Self-gravitating matter in 2D: 30 fermions with 10, 10 and 10 in three internal states

In the 2D continuum, with ħ = G = m = 1, 30 fermions with 10, 10 and 10 in three internal states have H = Σ pᵢ²/2 − Σ 1/rᵢⱼ, with 435 pairs. Bound the lowest energy E at zero total momentum.

Final and intermediate bounds are rounded outwards (lower ones down, upper ones up). Gaps come from the printed bounds.

1. Pairs. Since Σ pᵢ² = Σ (pᵢ − pⱼ)²/30, H is 1/15 of a sum over pairs of −∇² − 15/r, whose lowest even and odd levels are −225 and −25. Ignoring the Pauli principle, E ≥ −29·225 = −6525.
The swaps of internal states sum to at least the total content (column − row) of the Young diagram with rows 10, 10, 10, which is 45 + 35 + 25 = 105. So on average at least 270 pairs are odd in space, and E ≥ −(1/15)(165·225 + 270·25) = −2925.

2. Each particle as a nucleus. Following Lévy-Leblond, H = Σᵢ Σⱼ (pⱼ²/58 − 1/(2rᵢⱼ)) over j ≠ i. For each i the other 29 are independent fermions with levels −29/(8n²), where n = 1/2, 3/2, 5/2, … has 1, 3, 5, … orbitals.
For 30 choices of i they fill the shells as 3, 9, 15, 2, and Σ 1/n² = 3/(1/4) + 9/(9/4) + 15/(25/4) + 2/(49/4) = 4548/245.
So E ≥ −(29/8)·(30·(4548/245)) = −98919/49 ≥ −2018.8.

3. A determinant. Fill the unit oscillator's orbitals, labelled by right and left circular quanta: (0,0) (1,0) (0,1) (2,0) (1,1) (0,2) (3,0) (2,1) (1,2) (0,3) for three internal states. The pair distribution follows from the form factors ⟨a|e^(ik·r)|b⟩, quoted without e^(−x/2), where x = k²/2. Each mode contributes the Laguerre polynomial Lₙ(y) on the diagonal, and the squared modulus (m!/n!)y^(n−m)[Lₘ^(n−m)(y)]² between m < n quanta, with y = x/2.
The diagonal form factors sum to 30 − 30x + 15x²/2 − x³/2, whose square is 900 − 1800x + 1350x² − 480x³ + 345x⁴/4 − 15x⁵/2 + x⁶/4.
Exchange removes the sum of all squared moduli, 10 + 10x² − 5x³ + 25x⁴/12 − x⁵/3 + x⁶/36 (each of three internal states).
Halving the rest, Σ⟨e^(ik·rᵢⱼ)⟩ = (435 − 900x + 660x² − 465x³/2 + 40x⁴ − 13x⁵/4 + x⁶/12)e^(−x). By Fourier transformation, xʲe^(−x) adds to ⟨rˢ⟩ the Gaussian's value times (−s/2)(1 − s/2)…(j − 1 − s/2).
In Σ⟨1/rᵢⱼ⟩ the powers of x count as 1, 1/2, 3/4, 15/8, … times √(π/2), which gives (435 − 450 + 495 − 6975/16 + 525/2 − 12285/128 + 3465/256)·√(π/2) ≥ 280.89.
No particle can lose a quantum, so the centre of mass is in its ground state, and the relative motion has the oscillator energy 60 + 29 = 89, half of it kinetic.
The best dilation gives E ≤ −280.89²/178 ≤ −443.2. Jensen's inequality with Σ⟨rᵢⱼ²⟩ = 2670 would have given only −435³/(2670·178) ≤ −173.1.

Result: −2018.8 ≤ E ≤ −443.2. Relative to the trial state's total binding, 443.2, the gaps are 1372% (pairs), 560% (even and odd pairs) and 356% (Lévy-Leblond). As bosons in one Gaussian, the 30 would reach −(435·√(π/2))²/58 ≤ −5124.7, so the Pauli principle costs at least 3105.9.